Quantum Max Cut on a graph with 14 vertices and 27 edges

On 14 qubits, hᵢⱼ = (1 − SWAPᵢⱼ)/2 projects on a singlet. Bound the top eigenvalue λ of Σ hᵢⱼ over the 27 edges 1–2, 1–7, 2–3, 2–6, 2–8, 2–11, 2–12, 3–4, 3–7, 4–5, 4–10, 4–14, 5–6, 5–13, 5–14, 6–7, 7–8, 7–11, 7–12, 8–9, 9–10, 9–13, 9–14, 10–11, 10–14, 12–13, 13–14.

Bounds are rounded outwards (lower ones down, upper ones up). Percentages come from the printed bounds, and the share of λ that the matching achieves is rounded down.

Any state's score bounds λ from below. A maximum cut, {1,3,6,8,10…14} | {2,4,5,7,9}, misses 4–5, 10–11, 10–14, 12–13, 13–14, and scores 22/2 as a product state. Singlets on the matching 1–7, 2–3, 4–14, 5–6, 8–9, 10–11, 12–13 leave 1/4 on the other edges, and score 7 + 20/4 = 12.

From above, a star of d edges has Σh ≤ (d+1)/2, so the positive parts of 2⟨h⟩ − 1 form a fractional matching. Its dual, yᵢ + yⱼ ≥ 1 with y = 1 on {2,4,5,7,9,10,13} (0 elsewhere), gives λ ≤ (27 + 7)/2 = 17.

Squares of Hermitian operators are nonnegative, and expand by h² = h and {hᵢⱼ, hᵢₖ} = (hᵢⱼ + hᵢₖ − hⱼₖ)/2. Images are under the 20 symmetries generated by (5 10)(6 11)(8 12)(9 13), (3 6)(4 5)(10 13)(11 12) and (2 7).
  (8 − 3h₁,₂ − 2(h₂,₃ + h₂,₆ + h₂,₈ + h₂,₁₁ + h₂,₁₂))² ≤ 64 − 24h₁,₂ − 17(h₂,₃ + h₂,₆ + h₂,₈ + h₂,₁₁ + h₂,₁₂) (non-edges dropped), weight 8, 2 images
  (5 − 2(h₂,₃ + h₃,₇) − 3h₃,₄)² = 25 − 11(h₂,₃ + h₃,₇) − 15h₃,₄ − 3(h₂,₄ + h₄,₇) − 2h₂,₇, weight 5, 5 images
  (8 − 4(h₃,₄ + h₄,₁₄) − 3(h₄,₅ + h₄,₁₀))² = 64 − 28(h₃,₄ + h₄,₁₄) − 22.5(h₄,₅ + h₄,₁₀) − 6(h₃,₅ + h₃,₁₀ + h₅,₁₄ + h₁₀,₁₄) − 8h₃,₁₄ − 4.5h₅,₁₀, weight 4, 5 images
  (5 − 2(h₄,₁₄ + h₅,₁₄ + h₉,₁₄ + h₁₀,₁₄ + h₁₃,₁₄))² = 25 − 8(h₄,₁₄ + h₅,₁₄ + h₉,₁₄ + h₁₀,₁₄ + h₁₃,₁₄) − 2(h₄,₅ + h₄,₉ + h₄,₁₀ + h₄,₁₃ + h₅,₉ + h₅,₁₀ + h₅,₁₃ + h₉,₁₀ + h₉,₁₃ + h₁₀,₁₃), weight 4
The weighted sum is ≥ 0, with constant 2×8×64 + 5×5×25 + 5×4×64 + 4×25 = 3029. Dropping non-edges, each coefficient of −h should reach 191:
  1–2, 1–7: 8×24 = 192
  10 edges like 2–3: 8×17 + 5×11 = 191
  3–4, 5–6, 8–9, 10–11, 12–13: 5×15 + 4×28 = 187, short by 4 each
  4–5, 4–10, 5–13, 9–10, 9–13: 2×4×22.5 + 4×2 = 188, short by 3 each
  4–14, 5–14, 9–14, 10–14, 13–14: 4×28 + 2×4×6 + 4×8 = 192
Since h ≤ 1, λ ≤ (3029 + 35)/191 < 16.0419.

Diagonalization certifies 14.1152 ≤ λ ≤ 14.1153. Measured from the lower end, the stars are 20% off and these squares 14%. At level k of a hierarchy, a semidefinite program finds the best sum of squares of degree-k polynomials in Paulis or swaps:
  Pauli level 1 (17 moments): λ ≤ 21.3859, 52% off
  swap level 1 (292 moments, 0.1 s): λ ≤ 14.7106, 4.2% off
  Pauli level 2 (292 moments, 0.6 s): λ ≤ 14.4133, 2.1% off

Uncertified ⟨h⟩ at swap level 1 (in brackets, the top eigenstate), for one edge of each symmetry class: 0.59 (0.68) on 1–2, 0.54 (0.48) on 2–3, 0.72 (0.85) on 3–4, 0.45 (0.22) on 4–5, 0.46 (0.52) on 4–14.

Total spin 7 scores 0. For each lower total spin S, the top eigenvalue, and its bound from swap level 1 with ⟨hS²⟩ = S(S+1)⟨h⟩ imposed:
  S = 6, irrep [13,1], dimension 14 − 1 = 13: x/2 ≈ 4.144, where x⁴ − 18x³ + 105x² − 220x + 140 = 0; bound 4.144
  S = 5, irrep [12,2], dimension 91 − 14 = 77: 7.364; bound 7.619
  S = 4, irrep [11,3], dimension 364 − 91 = 273: 10.320; bound 10.503
  S = 3, irrep [10,4], dimension 1001 − 364 = 637: 12.321; bound 12.594
  S = 2, irrep [9,5], dimension 2002 − 1001 = 1001: 13.719; bound 14.039
  S = 1, irrep [8,6], dimension 3003 − 2002 = 1001: 14.065; bound 14.680
  S = 0, irrep [7,7], dimension 3432 − 3003 = 429: 14.115; bound 14.337
Only S = 0 and 1 have bounds reaching λ.

By the printed squares alone, the matching achieves 12/16.0419 ≥ 74.8% of λ.